Second-order bounds on the dipole moment μ_z of 1,3-dioxolane

1,3-Dioxolane, C₃H₆O₂, has the SMILES C1COCO1, whose order numbers its heavy atoms. The conformer taken has these (x, y, z) in Å and their images under (x, y) → (−x, −y): C1 (0.21, 0.73, −0.78), O3 (0.13, −1.14, 0.54), C4 (0, 0, 1.37), H on C1 (1.29, 0.84, −0.96), H on C1 (−0.34, 1.36, −1.49), H on C4 (−0.90, −0.06, 2.00). Ĥ is the Coulomb Hamiltonian of 8 electrons (32 more are frozen) in 8 orbitals: 8b² 10a² 11a² 9b² of Hartree–Fock (RHF) in cc-pVDZ, and the span of their 4 most occupied MP2 natural virtuals. Its rounded integrals define a finite-basis problem, not the continuum one. Energies are in Eh, with totals counted from E(RHF) = −266.810 Eh. The Fock levels are 8b −0.512, 10a −0.500, 11a −0.442, 9b −0.415, 12a 0.826, 10b 0.848, 11b 0.973 and 13a 1.132. Percentages are uncertified weights of vectors in excitations i → a of the RHF determinant (only the largest are listed).

ψ is the lowest of 900 ¹A states (in C₂), and A is the dipole moment μ_z, Σqz over all charges q, about the centre of nuclear charge (in D). Operators are projected on these states. Enclose ⟨A⟩ in ψ with a width quadratic in the error of the trial states φ: configuration interaction truncated by excitation rank. A sharp floor under the second level may be used. Bounds are rounded outwards. Widths are taken from the printed bounds; other table entries, intermediate steps and diagnostics use unrounded values.

As exceptions, shares of the width and ratios quoted in the text come from the printed numbers. The bound s on the sine of φ's angle to ψ is rounded up.

The one-electron matrix of A has the rounded eigenvalues −2.95, −1.89, −1.86, −1.5, −1.17, 1.27, 1.39, 3.23, and the frozen electrons add −0.81. Filling the unrounded ones from either end with 4 pairs gives A₋ = −17.3 ≤ A ≤ A₊ = 8.7. The second ¹A level (87% 11a → 12a), rounded down, is β = 0.851. A verified Cholesky factorization of Ĥ − β plus a rank-one term proves that only ψ lies below it (this step needs the whole matrix, and is not timed below). Let E and a be the means in φ, r = (Ĥ − E)φ, σ = ‖r‖ and f = (A − a)φ. By Temple and Eckart, the sine of φ's angle to ψ is at most s = σ/√(σ² + (β − E)²).

For x ⊥ φ, subtracting [Ĥ, |x⟩⟨φ| − |φ⟩⟨x|] from A leaves ⟨A⟩ unchanged since ψ is an eigenstate (the hypervirial theorem). In φ, the mean becomes a′ = a − 2⟨r, x⟩ and the spread ρ = ‖f − Kx‖, where K is Ĥ − E projected off φ. Splitting ψ along and across φ then puts ⟨A⟩ between a′ ∓ 2sρ + s²(A∓ − a′ ∓ 2σ‖x‖), and solving Kx ≈ f removes the term linear in s.

CISDT has E = −0.0375 and σ = 0.04329, so s = 0.04329/√(0.04329² + 0.8885²) ≈ 0.0487. It has a = −1.3217, ‖f‖ = 1.248 and ⟨r, f⟩ = 1.76×10⁻⁵. On f, K has mean 1.2904 and root mean square 1.3346, so the best multiple is x = (1.2904/1.3346²) f = 0.724 f, with ρ = 1.248×√(1 − (1.2904/1.3346)²) ≈ 0.32. With x minimizing ρ among m vectors f, Kf, …:
m | ms | ρ | ‖x‖ | a′ | 2sρ | lower | upper
0 | – | 1.25 | 0 | −1.3217 | 0.121 | −1.49 | −1.17
1 | 3 | 0.318 | 0.904 | −1.3218 | 0.0310 | −1.40 | −1.26
2 | 7 | 0.143 | 0.988 | −1.3227 | 0.0139 | −1.375 | −1.284
4 | 14 | 0.0408 | 1.02 | −1.3221 | 0.00397 | −1.365 | −1.294
8 | 22 | 0.00179 | 1.03 | −1.3222 | 0.000174 | −1.361 | −1.298
16 | 32 | 7.73×10⁻⁶ | 1.03 | −1.3222 | 7.52×10⁻⁷ | −1.361 | −1.298

At m = 4 the bounds are −1.3221 − 0.00397 − 0.00237×(15.98 + 0.088) and −1.3221 + 0.00397 + 0.00237×(10.02 + 0.088). The two terms in ρ are then 11% of the width, against 76% at m = 0. The last x is 26% 11a → 13a, 25% 8b → 10b and 17% 10a → 12a, and its largest contributions to a′ − a are −6.5×10⁻⁵ (8b 10a 11a 9b → 12a 10b 11b 13a), −5.4×10⁻⁵ (8b 10a 11a² → 12a 10b² 11b) and −5.0×10⁻⁵ (8b² 10a 11a → 12a² 10b 11b).

Diagonalization gives −1.3223687, from which these errors are counted. Each row uses the first m within 15% of its best width, and the last column divides its width by 0.0158, the distance from RHF's −1.3066 to the uncertified true −1.3224 (A₋ or A₊ marks a bound no better than that):
φ | dimension | σ | s | error of a | of the last a′ | width at m = 0 | m used | lower | upper | relative width
RHF | 1 | 0.301 | 0.334 | 0.016 | 0.0077 | 4.7 | 1 | −3.4 | 0.2 | 230
CISD | 81 | 0.0479 | 0.0539 | −0.00051 | 0.00016 | 0.36 | 4 | −1.374 | −1.288 | 5.4
CISDT | 289 | 0.0433 | 0.0487 | 0.00062 | 0.00015 | 0.32 | 4 | −1.365 | −1.294 | 4.5
CISDTQ | 611 | 0.00408 | 0.00459 | −8.0×10⁻⁷ | 1.2×10⁻⁶ | 0.025 | 8 | −1.32272 | −1.32214 | 0.037
CISDTQ5 | 819 | 0.00318 | 0.00359 | 4.7×10⁻⁶ | 7.9×10⁻⁷ | 0.019 | 8 | −1.32259 | −1.32222 | 0.023
CISDTQ56 | 891 | 0.000164 | 0.000185 | 1.3×10⁻⁸ | <10⁻⁸ | 0.00094 | 16 | −1.3223693 | −1.3223683 | 6.3×10⁻⁵

From CISD to CISDTQ56, s falls 290-fold, the plain width 380-fold and the corrected one 86000-fold. The RHF value, −1.30655482, is first excluded by CISDTQ, and CISDTQ56 proves that correlation in this space lowers ⟨A⟩ by 0.0158134 to 0.0158145 D. ⟨A⟩ is negative, as CISD is the first to prove. Of the uncertified shift, −0.0158, changes of occupation (chiefly 8b −0.013, 11a −0.007, 9b −0.008, 12a +0.011 and 10b +0.008) supply −0.0071. The other −0.0087 is off-diagonal, A_pq times the density matrix, with its largest terms from 8b–11b (2×0.356×(−0.00583) ≈ −0.0042), 11a–13a (2×0.544×(−0.00335) ≈ −0.0036) and 10b–11b (2×1.24×(−0.000967) ≈ −0.0024).